The best order of 5 unequal inverse-square repellers in a linear harmonic trap

5 classical particles move on the x axis: 1 of kind A (charge q = 2, trap energy x² − x), 1 of kind B (charge q = 3, trap energy 1.5x² + 0.3x), 2 of kind C (charge q = 3, trap energy 1.5x²) and 1 of kind D (charge q = 4, trap energy 2x²). A pair at distance r adds qq′/r². Find the order in the ground state, and enclose its energy E₀.

Bounds, including the cost of other orders, are rounded outwards (lower ones down, upper ones up), and the closest rival's energy down and its slack up. Percentages come from the printed bounds.

In a fixed order each pair energy is convex in x′ − x, so it lies above its tangent at trial positions, a constant force 2qq′/r³. The particles then decouple. With G the net force on one from the others and the linear term, minimizing kx²/2 − Gx, where k = q, gives E ≥ E_trial − Σ (kx − G)²/(2k) for that whole order. Take BCDCA at −2.6, −1.17, 0.23, 1.66, 3.07. For each later particle, a row gives the distance, the pair energy and the force on that particle.
B₁ | 1.43, 4.40119, 6.156 | 2.83, 1.49833, 1.059 | 4.26, 0.49593, 0.233 | 5.67, 0.18663, 0.066
C₂ | 1.4, 6.12245, 8.746 | 2.83, 1.12375, 0.794 | 4.24, 0.33375, 0.157
D₃ | 1.43, 5.86826, 8.207 | 2.84, 0.99187, 0.698
C₄ | 1.41, 3.01796, 4.281
particle | G | kx | slack
B₁ | −7.814 | −7.8 | 3.3×10⁻⁵
C₂ | −3.541 | −3.51 | 0.00016
D₃ | 0.9 | 0.92 | 5.0×10⁻⁵
C₄ | 4.953 | 4.98 | 0.00012
A₅ | 6.202 | 6.14 | 0.00096
The rows' pair energies sum to 6.58208 + 7.57995 + 6.86013 + 3.01796, and the trap adds 22.00745. The minimum for BCDCA is therefore in [46.0462, 46.0476].

trial for BCDCA | lower | upper | gap/E₀
equal spacing 1.4 from −2.6, matched to the equilibrium | 45.89 | 46.08 | 0.41%
equilibrium rounded to 0.1 | 45.49 | 46.11 | 1.3%
equilibrium rounded to 0.01 | 46.0462 | 46.0476 | 0.0030%
equilibrium rounded to 0.001 | 46.047259 | 46.047318 | 0.00013%

The closest rival, BDCCA, taken at −2.56, −1.01, 0.38, 1.69, 3.1, has the unbalanced forces −0.074, 0.099, −0.098, 0.11, −0.026, so it can't go below its energy less its slack, 46.238 − 0.006 = 46.232. Certifying all 60 orders at their equilibria, in interval arithmetic, took 0.1 s. The table has the lowest 14 and the highest two.
rank | order | spacings | E, at least
1 | BCDCA | 1.43, 1.40, 1.43, 1.42 | 46.047313
2 | BDCCA | 1.55, 1.39, 1.31, 1.41 | 46.238
3 | BCCDA | 1.42, 1.28, 1.40, 1.54 | 46.451
4 | CBDCA | 1.41, 1.40, 1.43, 1.42 | 46.473
5 | CBCDA | 1.40, 1.29, 1.40, 1.54 | 46.875
6 | CDBCA | 1.54, 1.38, 1.32, 1.41 | 47.11
7 | CCBDA | 1.41, 1.27, 1.41, 1.54 | 47.25
8 | CCDBA | 1.41, 1.39, 1.42, 1.42 | 47.32
9 | CDCBA | 1.54, 1.38, 1.30, 1.41 | 47.51
10 | DBCCA | 1.46, 1.27, 1.31, 1.40 | 47.59
11 | DCBCA | 1.46, 1.26, 1.31, 1.40 | 47.97
12 | DCCBA | 1.47, 1.26, 1.30, 1.41 | 48.36
13 | BCDAC | 1.43, 1.40, 1.29, 1.24 | 48.41
14 | BDCAC | 1.55, 1.38, 1.17, 1.23 | 48.64
59 | ADCCB | 1.41, 1.36, 1.26, 1.38 | 53.82
60 | ACCBD | 1.28, 1.26, 1.24, 1.46 | 54.11
The first equilibrium's energy is at most 46.047314. So 46.047313 ≤ E₀ ≤ 46.047314, and the ground state is BCDCA. Any other order costs at least 0.19 more, about 0.41% of E₀.